Ranking eight arrangements of Li₂He⁶⁺ at R = 1 bohr

Two electrons (three for doublets and quartets) move in the continuum around fixed charges Z = 3, 3 and 2. In atomic units Ĥ is the sum of h = −∇²/2 − ΣZ/r for each electron and the Coulomb energies among the electrons and among the centres. With R = 1, the shapes are:
(a) Li(1) and Li(2) are each a distance R from He, at an angle of 30° (C2v, in the yz plane)
(b) Li(1) and Li(2) are each a distance R from He, at an angle of 45° (C2v, in the yz plane)
(c) Li(1) and Li(2) are each a distance R from He, at an angle of 90° (C2v, in the yz plane)
(d) Li(1) and He are each a distance R from Li(2), at an angle of 90° (Cs)
(e) Li(1) and Li(2) are each a distance R from He, at an angle of 120° (C2v, in the yz plane)
(f) Li(1) and He are each a distance R from Li(2), at an angle of 120° (Cs)
(g) Li(1) and Li(2) are each a distance R from He, at an angle of 150° (C2v, in the yz plane)
(h) Li(1), Li(2) and He form an equilateral triangle of side R (C2v, in the yz plane)
How are their lowest singlets, triplets, doublets and quartets ordered?

Bounds are rounded outwards (lower ones down, upper ones up). Widths come from the printed bounds.

Each shape's own Coulomb energy, and certified bounds on its lowest one-electron levels, are:

shape | centres' energy | lower bounds on the levels of h
(a) | 9/0.5176 + 2·6/1 ≈ 29.39 | 1a₁ −13.176, 1b₂ −7.532, 2a₁ −7.423
(b) | 9/0.7654 + 2·6/1 ≈ 23.759 | 1a₁ −11.481, 1b₂ −8.063, 2a₁ −7.092
(c) | 2·6/1 + 9/1.4142 ≈ 18.364 | 1a₁ −9.406, 1b₂ −8.206, 2a₁ −6.325
(d) | 6/1 + 9/1 + 6/1.414 ≈ 19.243 | 1a′ −10.059, 2a′ −8.019, 3a′ −6.407
(e) | 2·6/1 + 9/1.732 ≈ 17.196 | 1a₁ −8.934, 1b₂ −8.066, 2a₁ −6.095
(f) | 6/1 + 9/1 + 6/1.732 ≈ 18.464 | 1a′ −9.885, 2a′ −7.928, 3a′ −6.019
(g) | 2·6/1 + 9/1.9319 ≈ 16.659 | 1a₁ −8.723, 1b₂ −7.981, 2a₁ −6.013
(h) | 2·6/1 + 9/1 = 21 | 1a₁ −10.463, 1b₂ −8.246, 2a₁ −6.788

The electrons' repulsion is positive, so filling those levels gives a lower bound, called bare. Bazley's bound restores part of the repulsion, by the Cauchy–Schwarz inequality 1/r₁₂ ≥ (Q r₁₂ Q)⁻¹ on a set Q of orbital pairs. Correlated Gaussians give the upper bound. If that lies below Bazley's bound ρ on the next level of the same symmetry (or a later one, if several are treated together), their residual, weighted by the inverse kinetic energy, gives a third lower bound (Temple and Lehmann). The lowest singlet has no node and so is totally symmetric, while for other spins the lower bounds are taken over every symmetry and Gaussians are tried in the likeliest. The leading configurations' weights are uncertified. Energies below include the centres' own, unrounded. Each enclosure's width is divided by the difference between the table's highest and lowest upper bounds, and braces group overlapping enclosures.

singlet | lowest found | bare | Bazley | best enclosure | width
(a) | ¹A₁ (1a₁)² 99% | 3.034 | 5.011 | [5.1658842, 5.1658946] | 0.00021%
(b) | ¹A₁ (1a₁)² 98% | 0.797 | 2.422 | [2.5277851, 2.5278080] | 0.00046%
(c) | ¹A₁ (1a₁)² 96% | −0.449 | 0.733 | [0.7872421, 0.7872885] | 0.00094%
(d) | ¹A′ (1a′)² 97% | −0.876 | 0.543 | [0.620718, 0.620961] | 0.0049%
(e) | ¹A₁ (1a₁)² 93% | −0.672 | 0.403 | [0.4416875, 0.4417455] | 0.0012%
(f) | ¹A′ (1a′)² 96% | −1.306 | 0.116 | [0.210834, 0.211105] | 0.0055%
(g) | ¹A₁ (1a₁)² 91% | −0.788 | 0.230 | [0.2732178, 0.2732733] | 0.0011%
(h) | ¹A₁ (1a₁)² 98% | 0.074 | 1.489 | [1.5640565, 1.5640837] | 0.00055%

So (f) < (g) < (e) < (d) < (c) < (h) < (b) < (a), with (f) the lowest of these by at least 0.0621128. Of 28 comparisons with the upper bounds, the bare bounds settle 12, Bazley's 28 and the best 28. Without the centres' energy the order is (a) < (b) < (h) < (d) < (f) < (c) < (e) < (g).

triplet | lowest found | bare | Bazley | best enclosure | width
(a) | ³A₁ 1a₁ 2a₁ over 99% | 8.678 | 9.825 | [9.851314, 9.851432] | 0.0013%
(b) | ³B₂ 1a₁ 1b₂ over 99% | 4.215 | 5.325 | [5.3490138, 5.3490539] | 0.00043%
(c) | ³B₂ 1a₁ 1b₂ over 99% | 0.751 | 1.547 | [1.5670398, 1.5670577] | 0.00019%
(d) | ³A′ 1a′ 2a′ over 99% | 1.164 | 2.104 | [2.125457, 2.125770] | 0.0034%
(e) | ³B₂ 1a₁ 1b₂ over 99% | 0.196 | 0.898 | [0.9091996, 0.9092173] | 0.00019%
(f) | ³A′ 1a′ 2a′ over 99% | 0.651 | 1.565 | [1.585899, 1.586142] | 0.0026%
(g) | ³B₂ 1a₁ 1b₂ over 99% | −0.046 | 0.609 | [0.6289367, 0.6289573] | 0.00022%
(h) | ³B₂ 1a₁ 1b₂ over 99% | 2.291 | 3.265 | [3.2848969, 3.2849203] | 0.00025%

So (g) < (e) < (c) < (f) < (d) < (h) < (b) < (a), with (g) the lowest of these by at least 0.2802423. Of 28 comparisons with the upper bounds, the bare bounds settle 22, Bazley's 27 and the best 28. Without the centres' energy the order is (a) < (b) < (h) < (d) < (f) < (c) < (e) < (g).

doublet | lowest found | bare | Bazley | best enclosure | width
(a) | ²A₁ | −4.498 | −0.284 | [−0.1134, −0.0791] | 0.60%
(c) | ²B₂ | −8.655 | −5.463 | [−5.3421, −5.3195] | 0.39%
(g) | ²B₂ | −8.769 | −5.949 | [−5.8366, −5.8171] | 0.34%
(h) | ²B₂ | −8.172 | −4.462 | [−4.3115, −4.2895] | 0.38%

No doublet was sought for (b), (d), (e) or (f). For the others (g) < (c) < (h) < (a), with (g) the lowest of these by at least 0.4750. Of 6 comparisons with the upper bounds, the bare bounds settle 2, Bazley's 6 and the best 6. Without the centres' energy the order is (a) < (h) < (c) < (g).

quartet | lowest found | bare | Bazley | best enclosure | width
(a) | ⁴B₂ | 1.255 | 4.487 | [4.5116, 4.5580] | 0.56%
(c) | ⁴B₂ | −5.574 | −3.041 | [−3.0123, −2.9933] | 0.23%
(g) | ⁴B₂ | −6.059 | −3.750 | [−3.7087, −3.6922] | 0.20%
(h) | ⁴B₂ | −4.497 | −1.697 | [−1.6488, −1.6285] | 0.25%

No quartet was sought for (b), (d), (e) or (f). For the others (g) < (c) < (h) < (a), with (g) the lowest of these by at least 0.6799. Of 6 comparisons with the upper bounds, the bare bounds settle 3, Bazley's 6 and the best 6. Without the centres' energy the order is (a) < (h) < (c) < (g).